Testing a local energy with a kink for a quartic potential on the line

(a) A particle on the line has H = −d²/dx² + V with V = x⁴/4 + x² − 2|x| (ħ²/2m = 1). E₀ is its lowest energy. It is claimed that ξ = exp(3|x|/2 − 39x²/32 + |x|³/6) has Hξ/ξ ≥ C = 1/6 for x ≠ 0, and hence that E₀ ≥ C. Check the argument and its conclusion.
(b) As in (a), with V = x⁴ + x² − 2|x|, ξ = exp(3|x|/2 − 31x²/20 + |x|³/5) and C = 17/20.
(c) As in (a), with V = 2x⁴ + x² − 2|x|, ξ = exp(3|x|/2 − 9x²/5 + 3|x|³/10) and C = 5/4.

Bounds are rounded outwards (lower ones down, upper ones up). Gaps and percentages come from the rounded numbers as printed.

(a) The ground state has no node, so work among even states. By symmetry all formulas are written for x > 0.

With W = −ξ′/ξ = −x²/2 + 39x/16 − 3/2 and U = V + W′ − W²,
  W′ = 39/16 − x and W² = x⁴/4 − 39x³/16 + 1905x²/256 − 117x/16 + 9/4
  U = 39x³/16 − 1649x²/256 + 69x/16 + 3/16
  U − 1/6 = 39x³/16 − 1649x²/256 + 69x/16 + 1/48 = (x − 4/3)²(39x/16 + 3/256) + 3x²/64 + x/96 ≥ 0
so the premise is right. But W jumps from 3/2 to −3/2 at the origin, which adds −3δ(x) to U. The argument proves only H + 3δ(x) ≥ 1/6.

The state ψ = e^(−a²x²/2) has ⟨xⁿ⁺²⟩/⟨xⁿ⟩ = (n + 1)/(2a²) and ⟨x⟩ = 1/(√π·a), and kinetic energy a²/2. So ⟨H⟩ = a²/2 + 3/(16a⁴) + 1/(2a²) − 2/(√π·a), which has a minimum near a = 0.941, and a = 1 gives E₀ ≤ 1/2 + 3/16 + 1/2 − 2/√π = 19/16 − 2/√π < 0.060. That is less than C, so the conclusion is false.

A valid lower bound. For real W(x), integrating ‖ψ′ + Wψ‖² by parts gives H = A†A + U, with A = d/dx + W and U = V + W′ − W² (W(0) = 0 leaves no boundary term). As A†A ≥ 0, E₀ ≥ inf U, and a number lies under U if the difference can be written with no negative term. With W = bx² + ax, U = (1/4 − b²)x⁴ − 2abx³ + (1 − a²)x² + (2b − 2)x + a, and inf U is largest near a = 0.264 and b = 0.478. For W = 7x²/15 + 17x/60,
  W′ = 14x/15 + 17/60 and W² = 49x⁴/225 + 119x³/450 + 289x²/3600
  U = 29x⁴/900 − 119x³/450 + 3311x²/3600 − 16x/15 + 17/60
  U + 3/25 = (x − 1)²[(29/900)(x − 90/29)² + 97/1740] + (169/1392)(x − 36/65)² ≥ 0
so E₀ ≥ −3/25 = −0.12.

So −0.120 ≤ E₀ ≤ 0.060, a gap of 21% of the zero-point energy (0.863). Numerically (uncertified) E₀ ≈ 0.0034. On the same scale the lower bound misses it by 14%, and the upper by 6.6%. C ≈ 0.1667 lies above the numerical E₀ by 19% of that scale.

(b) With W = −ξ′/ξ = −3x²/5 + 31x/10 − 3/2 and U = V + W′ − W²,
  W′ = 31/10 − 6x/5 and W² = 9x⁴/25 − 93x³/25 + 1141x²/100 − 93x/10 + 9/4
  U = 16x⁴/25 + 93x³/25 − 1041x²/100 + 61x/10 + 17/20
  U − 17/20 = 16x⁴/25 + 93x³/25 − 1041x²/100 + 61x/10 = x(x − 9/8)²(16x/25 + 12/25) + (117/25)x(x − 13/12)² ≥ 0
so the premise is right. But W jumps from 3/2 to −3/2 at the origin, which adds −3δ(x) to U. The argument proves only H + 3δ(x) ≥ 17/20.

The state ψ = e^(−a²x²/2) has ⟨xⁿ⁺²⟩/⟨xⁿ⟩ = (n + 1)/(2a²) and ⟨x⟩ = 1/(√π·a), and kinetic energy a²/2. So ⟨H⟩ = a²/2 + 3/(4a⁴) + 1/(2a²) − 2/(√π·a), which has a minimum near a = 1.17, and a = 5/4 gives E₀ ≤ 25/32 + 192/625 + 8/25 − 8/(5√π) < 0.51. That is less than C, so the conclusion is false.

A valid lower bound. With W = ax², U = (1 − a²)x⁴ + x² + (2a − 2)x, and inf U is largest near a = 1.00. For W = x²,
  W′ = 2x and W² = x⁴
  U = x²
  U = x² ≥ 0
so E₀ ≥ 0.

So 0.00 ≤ E₀ ≤ 0.51, a gap of 44% of the zero-point energy (1.15). Numerically (uncertified) E₀ ≈ 0.437. On the same scale the lower bound misses it by 38%, and the upper by 6.3%. C = 0.85 lies above the numerical E₀ by 36% of that scale.

(c) With W = −ξ′/ξ = −9x²/10 + 18x/5 − 3/2 and U = V + W′ − W²,
  W′ = 18/5 − 9x/5 and W² = 81x⁴/100 − 162x³/25 + 783x²/50 − 54x/5 + 9/4
  U = 119x⁴/100 + 162x³/25 − 733x²/50 + 7x + 27/20
  U − 5/4 = x(x − 11/12)²(119x/100 + 5197/600) + (211/960)(x − 2/3)² + 1283x/86400 + 1/432 ≥ 0
so the premise is right. But W jumps from 3/2 to −3/2 at the origin, which adds −3δ(x) to U. The argument proves only H + 3δ(x) ≥ 5/4.

The state ψ = e^(−a²x²/2) has ⟨xⁿ⁺²⟩/⟨xⁿ⟩ = (n + 1)/(2a²) and ⟨x⟩ = 1/(√π·a), and kinetic energy a²/2. So ⟨H⟩ = a²/2 + 3/(2a⁴) + 1/(2a²) − 2/(√π·a), which has a minimum near a = 1.31, and a = 4/3 gives E₀ ≤ 8/9 + 243/512 + 9/32 − 3/(2√π) < 0.80. That is less than C, so the conclusion is false.

A valid lower bound. With W = ax, U = 2x⁴ + (1 − a²)x² − 2x + a, and inf U is largest near a = 1.13. For W = x,
  W′ = 1 and W² = x²
  U = 2x⁴ − 2x + 1
  U − 11/200 = 2x⁴ − 2x + 189/200 = 2(x² − 2/5)² + (8/5)(x − 5/8)² ≥ 0
so E₀ ≥ 11/200 > 0.05.

So 0.05 ≤ E₀ ≤ 0.80, a gap of 55% of the zero-point energy (1.37). Numerically (uncertified) E₀ ≈ 0.746. On the same scale the lower bound misses it by 51%, and the upper by 3.9%. C = 1.25 lies above the numerical E₀ by 37% of that scale.